The Neumann gap of a polyomino of 17 squares

· A · · ·
B C D E F
G H I J ·
K L M N ·
O P · Q ·

With ∂ψ/∂n = 0 on the boundary of these 17 unit squares, the continuum −∇² has λ₁ = 0. Bound λ₂. Does the Payne–Weinberger bound for convex regions survive?

Bounds are rounded outwards (lower ones down, upper ones up). Widths come from the printed bounds.

Let m be the mean of ψ on a square. Over adjacent pairs, Σ(m − m′)² ≤ ∫|∇ψ|², and the variance within the squares is at most ∫|∇ψ|²/π². Adding the variances between and within them gives 1/λ₂ ≤ 1/a + 1/π², where a is the gap of the squares' graph Laplacian.

Dropping BG, DI, EJ, KL, LM, MN and OP leaves a tree. Join every pair of squares by its path. By Cauchy–Schwarz, 17/a is at most the largest total length of the paths through one link.

link | smaller side | sizes | each side's summed distances to it | total length
CH | ABCDEF | 6, 11 | 8, 21 | 6×11 + 11×8 + 6×21 = 280
HI | IJMNQ | 5, 12 | 7, 23 | 5×12 + 12×7 + 5×23 = 259
IJ | JNQ | 3, 14 | 3, 36 | 3×14 + 14×3 + 3×36 = 192
CD | DEF | 3, 14 | 3, 34 | 3×14 + 14×3 + 3×34 = 186
GH | GKO | 3, 14 | 3, 29 | 3×14 + 14×3 + 3×29 = 171
JN | NQ | 2, 15 | 1, 50 | 2×15 + 15×1 + 2×50 = 145
DE | EF | 2, 15 | 1, 48 | 2×15 + 15×1 + 2×48 = 141
GK | KO | 2, 15 | 1, 43 | 2×15 + 15×1 + 2×43 = 131
HL | LP | 2, 15 | 1, 32 | 2×15 + 15×1 + 2×32 = 109
NQ | Q | 1, 16 | 0, 65 | 16 + 65 = 81
EF | F | 1, 16 | 0, 63 | 16 + 63 = 79
KO | O | 1, 16 | 0, 58 | 16 + 58 = 74
LP | P | 1, 16 | 0, 47 | 16 + 47 = 63
IM | M | 1, 16 | 0, 41 | 16 + 41 = 57
AC | A | 1, 16 | 0, 39 | 16 + 39 = 55
BC | B | 1, 16 | 0, 39 | 16 + 39 = 55

So a ≥ 17/280 and λ₂ ≥ 0.0603. The full Laplacian has the diagonal (1, 2, 4, 3, 3, 1, 3, 4, 4, 3, 3, 4, 3, 3, 2, 2, 1). With 0.332 taken off it, the pivots are 0.668, 1.67, 1.57, 2.03, 2.18, 0.208, 1.72, 1.22, −0.020, 420, 2.39, 3.37, 2.61, 2.23, 1.16, 0.252, 0.00057. Only I's is negative, so a > 0.332 and λ₂ ≥ 0.321. From above, try a bilinear ψ with these corner values:

  ·  −3  −4   ·   ·   ·
 −9  −5   0  11  20  24
−10  −7   1  10  18  24
−14 −11  −2   8  13   ·
−17 −15  −8  10  13   ·
−19 −17 −16  15  14   ·

Summed from A to Q, ∫|∇ψ|² = (66 + 88 + 264 + 604 + 448 + 160 + 150 + 508 + 580 + 336 + 112 + 538 + 1264 + 106 + 48 + 282 + 76)/6 = 2815/3, ∫ψ² = (348 + 2206 + 402 + 1390 + 8056 + 16720 + 4044 + 1066 + 940 + 5568 + 7366 + 3184 + 760 + 4408 + 10428 + 7188 + 6118)/36 = 20048/9 and ∫ψ = 5/4. Without its mean, ψ gives λ₂ ≤ 0.422. On triangles of diameter h, Crouzeix–Raviart elements with Liu's correction, and conforming linear ones, give these lower and upper bounds:

h | edges | lower | upper | width/upper | time
1 | 113 | 0.354 | 0.422 | 16% | 10 ms
1/2 | 430 | 0.372 | 0.398 | 6.5% | 20 ms
1/4 | 1676 | 0.3792 | 0.3887 | 2.4% | 40 ms
1/8 | 6616 | 0.3819 | 0.3856 | 0.96% | 0.3 s (also bounding λ₃ to λ₆)

The farthest corners are 5 apart across and 4 in height. For a convex region, Payne and Weinberger would give λ₂ ≥ π²/41 ≥ 0.240. Here it happens to hold, since λ₂ ≥ 0.3819.